Barta's bound for the Heisenberg model on an open chain of 14

For 14 spins 1/2, H = Σ Sᵢ·Sⱼ over 13 bonds: 1–2, 2–3, 3–4, 4–5, 5–6, 6–7, 7–8, 8–9, 9–10, 10–11, 11–12, 12–13, 13–14. Bound the lowest energy E with total Sᶻ = 0, and the step from E to the lowest energy with Sᶻ = 1.

Bounds are rounded outwards (lower ones down, upper ones up) unless marked “about”. Errors and the step's range come from the printed bounds.

Rotating the sublattice {1,3,5,7,9,11,13} by π about z (Marshall) makes every exchange element −1/2, so E ≥ min Hψ/ψ for any ψ > 0 on the 3432 configurations with 7 spins down. By Lieb–Mattis the ground state has spin (7 − 7)/2 = 0, so E is its energy. If a counts antiparallel bonds, ψ = 1 has Hψ/ψ = 3.25 − a. As a is at most 13 and averages 13×2×7×7/(14×13) = 7, −9.75 ≤ E ≤ −3.750.

Take ψ = tᵃ with t = 1.42. Exchanging an antiparallel bond's spins adds −½t^(the change in a) to the diagonal energy. The worst configuration at each a:
a | configurations | down spins of the worst | Hψ/ψ
13 | 2 | {1,3,5,7,9,11,13} | −3.25 − ½(2t⁻¹ + 11t⁻²) ≥ −6.682
12 | 12 | {2,3,5,7,9,11,13} | −2.75 − ½(t + 1 + t⁻¹ + 9t⁻²) ≥ −6.544
11 | 72 | {1,4,5,7,9,11,13} | −2.25 − ½(t² + t + 1 + t⁻¹ + 7t⁻²) ≥ −6.557
10 | 180 | {2,3,6,7,9,11,13} | −1.75 − ½(2t² + t + 1 + t⁻¹ + 5t⁻²) ≥ −6.569
9 | 450 | {1,4,5,8,9,11,13} | −1.25 − ½(3t² + t + 1 + t⁻¹ + 3t⁻²) ≥ −6.581
8 | 600 | {2,3,6,7,10,11,13} | −0.75 − ½(4t² + t + 1 + t⁻¹ + t⁻²) ≥ −6.593
7 | 800 | {1,4,5,8,9,12,13} | −0.25 − ½(5t² + 2t) ≥ −6.711
6 | 600 | {2,3,4,7,8,11,12} | 0.25 − ½(5t² + t) ≥ −5.501
5 | 450 | {1,2,3,6,7,10,11} | 0.75 − ½(5t²) ≥ −4.291
4 | 180 | {3…7,10,11} | 1.25 − ½(4t²) ≥ −2.783
3 | 72 | {1…5,8,9} | 1.75 − ½(3t²) ≥ −1.275
2 | 12 | {3…9} | 2.25 − ½(2t²) ≥ 0.233
1 | 2 | {1…7} | 2.75 − ½(t²) ≥ 1.741
So E ≥ −6.711. Raising t worsens the row a = 7, and lowering it a = 13. Numerically, those values of a hold 1.8% and 8.2% of the true state's weight.

For comparison, H is the sum of the stars of 1 and 2 bonds around {1,3,5,7,9,11,13}, with the minima −(1 + 2)/4 and −(2 + 2)/4, so E ≥ −0.75 − 6×1 = −6.75.

The eigenvector certifies −6.02673 ≤ E ≤ −6.02672. Barta's and Rayleigh's bounds, each optimized, with parameters counted after symmetry and errors relative to that upper end:
  tᵃ (1 parameter): −6.693 (11%) and −5.700 (5.4%)
  a factor per bond (7 parameters): −6.533 (8.4%) and −5.818 (3.5%)
  + pairs at distance 2 (13 parameters, 0.2 s): −6.519 (8.2%) and −5.910 (1.9%)
  + all pairs (42 parameters, 0.7 s): −6.079 (0.87%) and −6.02640 (0.0053%)
Rayleigh's best t is about 1.798, and at its unrounded value Barta's bound is about −10.1.

With 6 spins down, such functions give [−5.827, −5.77995]. So by them alone the singlet–triplet gap lies between −5.827 + 6.0264 = 0.1994 and −5.77995 + 6.079 = 0.29905. That sector's eigenvector certifies [−5.78050, −5.78049], and the two eigenvectors narrow the difference to [0.24622, 0.24624].